A bound from hypervirial identities for a linear-plus-quadratic potential in three dimensions

(a) A particle in three dimensions has H = −∇² + V with V = 4r² + r (ħ²/2m = 1). E₀ is its lowest energy. Bound E₀ from below using only the relations between the moments of an eigenstate.
(b) E₀ is its lowest energy with angular momentum ℓ = 2. The rest is as in (a).
(c) E₀ is its lowest energy with angular momentum ℓ = 3. The rest is as in (a).

Bounds are rounded outwards (lower ones down, upper ones up). Gaps and percentages come from the rounded numbers as printed.

(a) The ground state has no node, so work among radial states. Here ∇²ψ = ψ″ + 2ψ′/r, with weight r².

In an eigenstate the commutator of H with rⁿ⁺¹ d/dr averages to zero. Eliminating ψ′² by the equation of motion leaves E⟨rⁿ⟩ = ⟨rⁿV + rⁿ⁺¹V′/(2n + 2)⟩ − (n(n − 1)/4)⟨rⁿ⁻²⟩. A combination of these reads E⟨w⟩ = ⟨wU⟩, and if its weight w(r) is positive then E ≥ inf U.

Here
  n = 1: E⟨r⟩ = ⟨6r³ + 5r²/4⟩
  n = 2: E⟨r²⟩ = ⟨16r⁴/3 + 7r³/6 − 1/2⟩
  n = 3: E⟨r³⟩ = ⟨5r⁵ + 9r⁴/8 − 3r/2⟩
The weight w = r³ − 2r² + 11r/10 = r(r − 1)² + r/10 gives wU = 5r⁵ − 229r⁴/24 + 64r³/15 + 11r²/8 − 3r/2 + 1, and
  r(10r² − 20r + 11)(U − 15/4) = 50r⁵ − 1145r⁴/12 + 31r³/6 + 355r²/4 − 225r/4 + 10 = (r − 2/5)²[(r − 1)²(50r + 487/12) + 4(r − 2)² + 13/10] + 2(r − 3/5)² + r/300 + 7/375 ≥ 0
so E₀ ≥ 15/4 = 3.75.

Upper bound. The mean energy of any trial state is at least E₀. The state ψ = e^(−a²r²/2) has ⟨rⁿ⁺²⟩/⟨rⁿ⟩ = (n + 3)/(2a²) and ⟨r⟩ = 2/(√π·a), and kinetic energy 3a²/2. So ⟨H⟩ = 3a²/2 + 6/a² + 2/(√π·a), which has a minimum near a = 1.46, and a = 3/2 gives E₀ ≤ 27/8 + 8/3 + 4/(3√π) = 145/24 + 4/(3√π) < 6.794.

So 3.750 ≤ E₀ ≤ 6.794, a gap of 45% of the zero-point energy. Numerically (uncertified) E₀ ≈ 6.7847. On the same scale the lower bound misses it by 45%, and the upper by 0.14%.

(b) Writing ψ = r²Yf(r), with Y a spherical harmonic, makes f a radial function in 7 dimensions, with ∇²f = f″ + 6f′/r and weight r⁶.

Eliminating f′² by the equation of motion leaves E⟨rⁿ⟩ = ⟨rⁿV + rⁿ⁺¹V′/(2n + 2)⟩ − (n(n − 5)(n + 5)/(4(n + 1)))⟨rⁿ⁻²⟩.

Here
  n = 1: E⟨r⟩ = ⟨6r³ + 5r²/4 + 3/r⟩
The weight w = r gives wU = 6r³ + 5r²/4 + 3/r, and
  r²(U − 9) = 6r⁴ + 5r³/4 − 9r² + 3 = r(r − 3/4)²(6r + 41/4) + 3(r − 1)² + 15r/64 ≥ 0
so E₀ ≥ 9.

Upper bound. The state f = e^(−a²r²/2) has ⟨rⁿ⁺²⟩/⟨rⁿ⟩ = (n + 7)/(2a²) and ⟨r⟩ = 16/(5√π·a), and kinetic energy 7a²/2. So ⟨H⟩ = 7a²/2 + 14/a² + 16/(5√π·a), which has a minimum near a = 1.45, and a = 3/2 gives E₀ ≤ 63/8 + 56/9 + 32/(15√π) < 15.301.

So 9.000 ≤ E₀ ≤ 15.301, a gap of 41% of the height above the bottom of the well. Numerically (uncertified) E₀ ≈ 15.2622. On the same scale the lower bound misses it by 41%, and the upper by 0.25%.

(c) Writing ψ = r³Yf(r), with Y a spherical harmonic, makes f a radial function in 9 dimensions, with ∇²f = f″ + 8f′/r and weight r⁸.

Eliminating f′² by the equation of motion leaves E⟨rⁿ⟩ = ⟨rⁿV + rⁿ⁺¹V′/(2n + 2)⟩ − (n(n − 7)(n + 7)/(4(n + 1)))⟨rⁿ⁻²⟩.

Here
  n = 1: E⟨r⟩ = ⟨6r³ + 5r²/4 + 6/r⟩
The weight w = r gives wU = 6r³ + 5r²/4 + 6/r, and
  r²(U − 105/8) = 6r⁴ + 5r³/4 − 105r²/8 + 6 = (r − 1)²(6r² + 53r/4 + 23/8) + (9/2)(r − 5/6)² ≥ 0
so E₀ ≥ 105/8 = 13.125.

Upper bound. The state f = e^(−a²r²/2) has ⟨rⁿ⁺²⟩/⟨rⁿ⟩ = (n + 9)/(2a²) and ⟨r⟩ = 128/(35√π·a), and kinetic energy 9a²/2. So ⟨H⟩ = 9a²/2 + 18/a² + 128/(35√π·a), which has a minimum near a = 1.44, and a = 3/2 gives E₀ ≤ 81/8 + 8 + 256/(105√π) < 19.501.

So 13.125 ≤ E₀ ≤ 19.501, a gap of 33% of the height above the bottom of the well. Numerically (uncertified) E₀ ≈ 19.4443. On the same scale the lower bound misses it by 32%, and the upper by 0.29%.